Densest packings on the cation lattice of the Th₃P₄ structure type that avoid given separations

The infinite cation lattice of the Th₃P₄ structure type has sites (1,0,−2), (−2,1,0), (2,3,0), (0,−2,1), (3,0,2), (0,2,3), repeated with periods (4,4,4), (4,−4,4) and (−4,4,4), with metric R² = x² + y² + z². Each site has an occupation n = 0 or 1. Pairs fall into symmetry classes, and no two particles may form a pair of an excluded class.

class | R² | example | pairs per site
1 | 14 | (−2,1,0) to (0,−2,1) | 4
2 | 20 | (−2,1,0) to (2,3,0) | 2
3 | 30 | (−2,1,0) to (3,0,2) | 4
4 | 46 | (6,1,0) to (0,−2,1) | 4
5 | 48 | (1,0,−2) to (−3,4,2) | 4
6 | 52 | (2,−5,0) to (−2,1,0) | 2
7 | 62 | (6,1,0) to (0,6,1) | 4
7′ | 62 | (2,3,0) to (−5,0,2) | 4

Bound the greatest density θ of this hard-core gas, over all configurations, when the excluded classes are {1, 2, 3, 4, 5}, {1, 2, 3, 4, 5, 6}, {1, 2, 3, 4, 5, 6, 7} or {1, 2, 3, 4, 5, 6, 7, 7′}.

An inequality that holds in every state of a small cluster can be averaged over all the cluster's symmetry images. That makes it a linear constraint on θ = ⟨n⟩ in any configuration, periodic or not. Below, a, b, c, … are the values on a cluster's sites, in order, and brackets give the classes of their pairs.

Excluding {1, 2, 3, 4, 5}.
On the pair a (−2,1,0), b (0,−2,1) [excluded], ⟨(1−a)(1−b)⟩ = 1 − 2θ ≥ 0. Hence θ ≤ 1/2.
On the equilateral triangle a (1,0,−2), b (−2,1,0), c (0,−2,1) [all pairs excluded], only one particle fits, so 1 − 3θ ≥ 0. Hence θ ≤ 1/3.
On a (1,0,−2), b (−1,4,−2), c (−4,−2,−1), d (−2,1,0), e (2,3,0), f (0,−2,1), g (0,6,1), k (−5,0,2), l (3,0,2), m (−3,4,2), o (0,2,3), p (−2,−1,4), add these lines, whose means follow the arrows:
  k − (a + b + c + d + e + f + l + m + o + p) → −9θ
  lm − ak → 0, in a further class 6, with R² = 52
  bp + ce − 2gk → 0, in a further class 7, with R² = 62
  cl − ek → 0, in a further class 7′, with R² = 62
Over 24 allowed states the least sum is −1, so 1 − 9θ ≥ 0. Hence θ ≤ 1/9.
With particles only where z ≡ 1 mod 6 (18-site cell, space group I-42d), θ = 1/9 is attained.

Excluding {1, 2, 3, 4, 5, 6}.
On a (1,0,−2), b (4,−2,−1), c (2,−5,0), d (−2,1,0), e (6,1,0), f (2,3,0), g (0,−2,1), k (5,−4,2), l (3,0,2), m (5,4,2), o (0,2,3), p (2,−3,4), r (−2,−1,4), s (6,−1,4), t (4,2,5), u (1,0,6), add:
  u − (k + m) − 3(a + b + e + f + g + l + o + p + s + t) → −31θ
  3as + gm + ko − eu − 4cu → 0, in class 7
  3at + fk + mp − bu − 2(dm + kr) → 0, in class 7′
  km − au → 0, in a further class 8, with R² = 64
Over 44 allowed states the least sum is −3, so 3 − 31θ ≥ 0. Hence θ ≤ 3/31.
With particles only at (4,2,−11), (2,5,−4), (0,2,3), (3,0,10), with periods (8,0,0), (0,8,0), (4,4,28) (42-site cell, space group Cc), θ = 2/21, which is 1/651 short.

Excluding {1, 2, 3, 4, 5, 6, 7}. The bound θ ≤ 3/31 still holds.
With the same packing, θ = 2/21, which is 1/651 short.

Excluding {1, 2, 3, 4, 5, 6, 7, 7′}.
On a (1,0,−2), b (−1,4,−2), c (4,−2,−1), d (4,6,−1), e (−2,1,0), f (6,1,0), g (2,3,0), k (0,−2,1), l (0,6,1), m (3,0,2), o (5,4,2), p (0,2,3), r (−2,−1,4), s (6,−1,4), t (2,5,4), u (4,2,5), v (1,0,6), w (−1,4,6), add:
  −(a + e + f + g + k + l + m + o + p + t + u + v) → −12θ
  av + ef + kl − (bw + cd + rs) → 0, in class 8
Over 47 allowed states the least sum is −1, so 1 − 12θ ≥ 0. Hence θ ≤ 1/12.
With particles only where x ≡ 3 mod 8 (12-site cell, space group P-4), θ = 1/12 is attained.

excluded classes | sites in the largest cluster that the bound uses | upper bound | packing's density | gap relative to that density
{1, 2, 3, 4, 5} | 12 | 1/9 | 1/9 | 0
{1, 2, 3, 4, 5, 6} | 16 | 3/31 | 2/21 | 1.6%
{1, 2, 3, 4, 5, 6, 7} | 16 | 3/31 | 2/21 | 1.6%
{1, 2, 3, 4, 5, 6, 7, 7′} | 18 | 1/12 | 1/12 | 0